Weighted cluster bounds for the extended Hubbard model on the square lattice with flux π at n = 1/2

Spin-½ electrons move on an infinite two-dimensional lattice with sites A and B in each cell. Each cell's bonds, with the far end's cell offset in brackets, are of two types:
  α: A–B, B–A(1,0), with t = 1
  β: A–A(0,1), with t = 1; B–B(0,1), with t = −1
Each site has four bonds.

  H = Σ_bonds [−t T_ij + V n_i n_j] + Σ_sites U d_i,

with T_ij = Σ_σ (c†_iσ c_jσ + h.c.), n_i = n_i↑ + n_i↓ and d_i = n_i↑ n_i↓. Here V = 0.5 and U = 4. There are n = 1/2 electrons per site, or 1 per cell, and e is the ground-state energy per site. How well do clusters of 2 to 8 sites bound e from below?

Bounds are rounded outwards (lower ones down, upper ones up), and levels are rounded down unless marked “about”. Unless stated otherwise, gaps and percentages come from the printed numbers.

Single bonds. Sharing each site's terms equally among its bonds writes H − μ Σ n_i, with μ = −2, as a sum of two-site operators h.
  α, 2 per cell: h = −T_12 + 0.5 n_1 n_2 + (d_1 + d_2) + 0.5(n_1 + n_2). Its covalent and even ionic singlets form [[1.5, −2], [−2, 2]]. With N = 0 to 4 electrons the lowest levels are 0, −0.5, 1.75 − 0.25√65 ≥ −0.2656, 2.5 and 6.
  β, 2 per cell: the same h as α.
A cell has ⟨Σ n_i⟩ = 1, so e ≥ [2 × (−0.5) + 2 × (−0.5) − 2]/2 = −2.0000.

Upper bounds come from trial states. Uncorrelated sites, filled at random so as to minimize just the on-site terms, have energy 0.25. A Hartree–Fock state (local spins up to 0.22, a net spin of 0.22 per site) gives e ≤ −0.7729. Separate strips holding 7/8 of the bonds, in matrix-product states of bond dimension 50, give e ≤ −0.7294. A gap is the distance from a lower bound to −0.7729, relative to the energy 0.25 + 0.7729 = 1.0229 gained over the uncorrelated sites.

Anderson's clusters. Averaging a ground state over the lattice's symmetries keeps its energy and gives equivalent terms equal means. All sites are equivalent. Symmetries may change signs of c, so within a type a hopping on a bond of opposite t counts with a minus sign. So if a cluster operator h has the same total coefficient, for each type of term, as one cell of H − μ Σ n_i, then 2e − μ = ⟨h⟩, which is at least the lowest level λ of h over all sectors of particle number and Sᶻ. Each bound has its own best μ, and a cluster's means refer to a mixture of the lowest states of h with the right density. The table gives the lower bound on e when each total is shared equally, and when the shares are optimized. Sites are named by position, so B10 is site B of cell (1,0).
row | sites | shape | bonds | largest sector | equal weights | optimized | gap | seconds
(a) | A00 B00 A01 | path | 1α 1β | 9 | −1.7829 | −1.7067 | 91% | <0.1
(b) | A00 B00 A01 B01 | 4-ring | 2α 2β | 36 | −1.2948 | −1.2948 | 51% | <0.1
(c) | A00 B00 B01 A10 | star | 2α 1β | 36 | −1.9310 | −1.6722 | 88% | <0.1
(d) | A00 B00 A01 B01 A02 | 4-ring, one dangling site | 2α 3β | 100 | −1.3302 | −1.2082 | 43% | 0.2
(e) | B00 A01 B01 B02 A11 | star | 2α 2β | 100 | −1.5356 | −1.3863 | 60% | 0.1
(f) | A00 B00 A01 B01 A02 B02 | two 4-rings | 3α 4β | 400 | −1.1995 | −1.1558 | 37% | 0.3
(g) | A00 B00 A01 B01 B02 A11 | 4-ring, two dangling sites | 3α 3β | 400 | −1.4163 | −1.1508 | 37% | 0.6
(h) | A00 B00 A01 B01 A02 B02 A11 | two 4-rings, one dangling site | 4α 4β | 1225 | −1.2325 | −1.1092 | 33% | 1
(i) | A00 B00 A01 B01 A02 B02 A10 A11 | three 4-rings | 5α 5β | 4900 | −1.1481 | −1.0730 | 29% | 28
(j) | B00 A01 B01 A02 B02 B03 A11 A12 | two 4-rings, two dangling sites | 4α 5β | 4900 | −1.3219 | −1.0995 | 32% | 5
With equal weights (c), (d), (e), (g), (h) and (j) each lose to some smaller cluster. Optimized, (h) with 7 sites beats every equal-weight row. At equal size, optimized (g) beats (f) despite having fewer bonds.

Number the sites as listed, from 1. Row (a) has bonds α 12, β 13. Its optimized weights, at μ = −2.16, round to
  h = −2 T_12 − 2 T_13 + 4.5 d_1 + 1.75 d_2 + 1.75 d_3 + n_1 n_2 + n_1 n_3 + 2.22 n_1 + 1.05 n_2 + 1.05 n_3.
With 0, 1, 2, … electrons the lowest levels are about 0.00, −1.253, −1.253, 1.05, 4.19, 12.79, 24.64. The proved minimum gives e ≥ [−1.2533 − 2.16]/2 ≥ −1.7067.

Row (f) has bonds α 12 34 56, β 13 24 35 46. Its optimized weights, at μ = −0.84, round to
  h = −0.78(T_12 + T_56)/2 − 1.22 T_34 − (T_13 + T_35)/2 + (T_24 + T_46)/2 + 1.75(d_1 + d_5)/2 + 1.75(d_2 + d_6)/2 + 2.25 d_3 + 2.25 d_4 + 0.17(n_1 n_2 + n_5 n_6)/2 + 0.83 n_3 n_4 + 0.5(n_1 n_3 + n_3 n_5)/2 + 0.5(n_2 n_4 + n_4 n_6)/2 + 0.5(n_1 + n_5)/2 + 0.5(n_2 + n_6)/2 + 0.34 n_3 + 0.34 n_4.
The levels are about 0.00, −1.16, −1.41, −1.475, −1.442, −1.00, −0.41, 1.09, 2.80, 5.07, 7.60, 12.79, 19.36. The proved minimum gives e ≥ [−1.4746 − 0.84]/2 = −1.1573. A separate certificate, not shown, has less rounded coefficients, and its own minimum over all particle numbers gives −1.1558.

Row (g) has bonds α 12 34 46, β 13 24 45. Its optimized weights, at μ = −1.06, round to
  h = −0.86 T_12 − 1.03 T_34 − 0.11 T_46 − 0.86 T_13 + 1.03 T_24 + 0.11 T_45 + 0.18 d_1 + 1.15 d_2 + 1.15 d_3 + 4.56 d_4 + 0.48 d_5 + 0.48 d_6 − 0.32 n_1 n_2 + 0.32 n_3 n_4 + n_4 n_6 − 0.32 n_1 n_3 + 0.32 n_2 n_4 + n_4 n_5 + 1.34 n_1 + 0.98 n_2 + 0.98 n_3 − 0.26 n_4 − 0.46 n_5 − 0.46 n_6.
The levels are about 0.00, −1.245, −1.246, −1.240, −1.243, −1.236, −1.09, −0.70, 0.13, 2.29, 4.55, 10.38, 20.24. The proved minimum gives e ≥ [−1.2460 − 1.06]/2 = −1.1530. A separate certificate with less rounded coefficients gives −1.1508.

Row (j) has bonds α 23 37 45 58, β 13 24 35 56 78. In its certificate, at μ = −1.06, h is the sum over rows of the coefficient times the average of the operators.
operators | equal share | mean at equal shares (uncertified) | optimized coefficient, rounded
T_ij on β bonds, total −2:
  −T_13, −T_56 | 2/5 | 0.98 | −0.03
  T_24, T_78 | 2/5 | 0.49 | −0.91
  −T_35 | 1/5 | 0.65 | −1.06
d_i, total 8:
  d_1, d_6 | 1/4 | 0.01 | 0.41
  d_2, d_4, d_7, d_8 | 1/2 | 0.02 | 2.84
  d_3, d_5 | 1/4 | 0.12 | 4.75
n_i n_j on β bonds, total 1:
  n_1 n_3, n_5 n_6 | 2/5 | 0.14 | 1.34
  n_2 n_4, n_7 n_8 | 2/5 | 0.15 | −0.23
  n_3 n_5 | 1/5 | 0.49 | −0.11
n_i, total 2.12:
  n_1, n_6 | 1/4 | 0.34 | −0.62
  n_2, n_4, n_7, n_8 | 1/2 | 0.46 | 1.69
  n_3, n_5 | 1/4 | 0.75 | 1.05
The terms that leave no choice add −2(T_23 + T_37 + T_45 + T_58)/4 + (n_2 n_3 + n_3 n_7 + n_4 n_5 + n_5 n_8)/4.
The levels are about 0.00, −0.83, −1.112, −1.138, −1.139, −1.125, −1.145, −1.05, −0.87, −0.34, 0.40, 1.70, 3.11, 5.65, 8.66, 14.06, 20.24. The proved minimum gives e ≥ [−1.1450 − 1.06]/2 = −1.1025. A separate certificate with less rounded coefficients gives −1.0995. Equal weights let ⟨−T_13⟩ exceed ⟨T_24⟩ by 0.49, and the optimum brings both to about 0.67.

Reweighting (j) gains 0.2224, or 41% of its gap at equal weights. By the unrounded bounds of separate runs, reweighting only d_i gives 38% of that gain, only n_i n_j gives 36%, only n_i gives 32% and only T_ij gives 29%. Reweighting all but d_i gives 86%, all but n_i n_j gives 91%, all but n_i gives 76% and all but T_ij gives 49%.

The gap 0.3266 of (j) splits among the terms of H by the difference of their uncertified means (each T as on the first bond of its type):
term | coefficient per site | mean in the bound | in the best trial state | part of the gap
T_ij on α bonds | −1 | 0.69263 | 0.50724 | 0.1854
T_ij on β bonds | −1 | 0.67437 | 0.50732 | 0.1671
d_i | 4 | 0.02420 | 0.01193 | −0.0491
n_i n_j on α bonds | 0.5 | 0.17606 | 0.19391 | 0.0089
n_i n_j on β bonds | 0.5 | 0.16545 | 0.19389 | 0.0142
These approximate parts add up to 0.3265.

Result: −1.0730 ≤ e ≤ −0.7729, a gap of 29%. The lower bound comes from row (i), by a separate certificate that is not shown.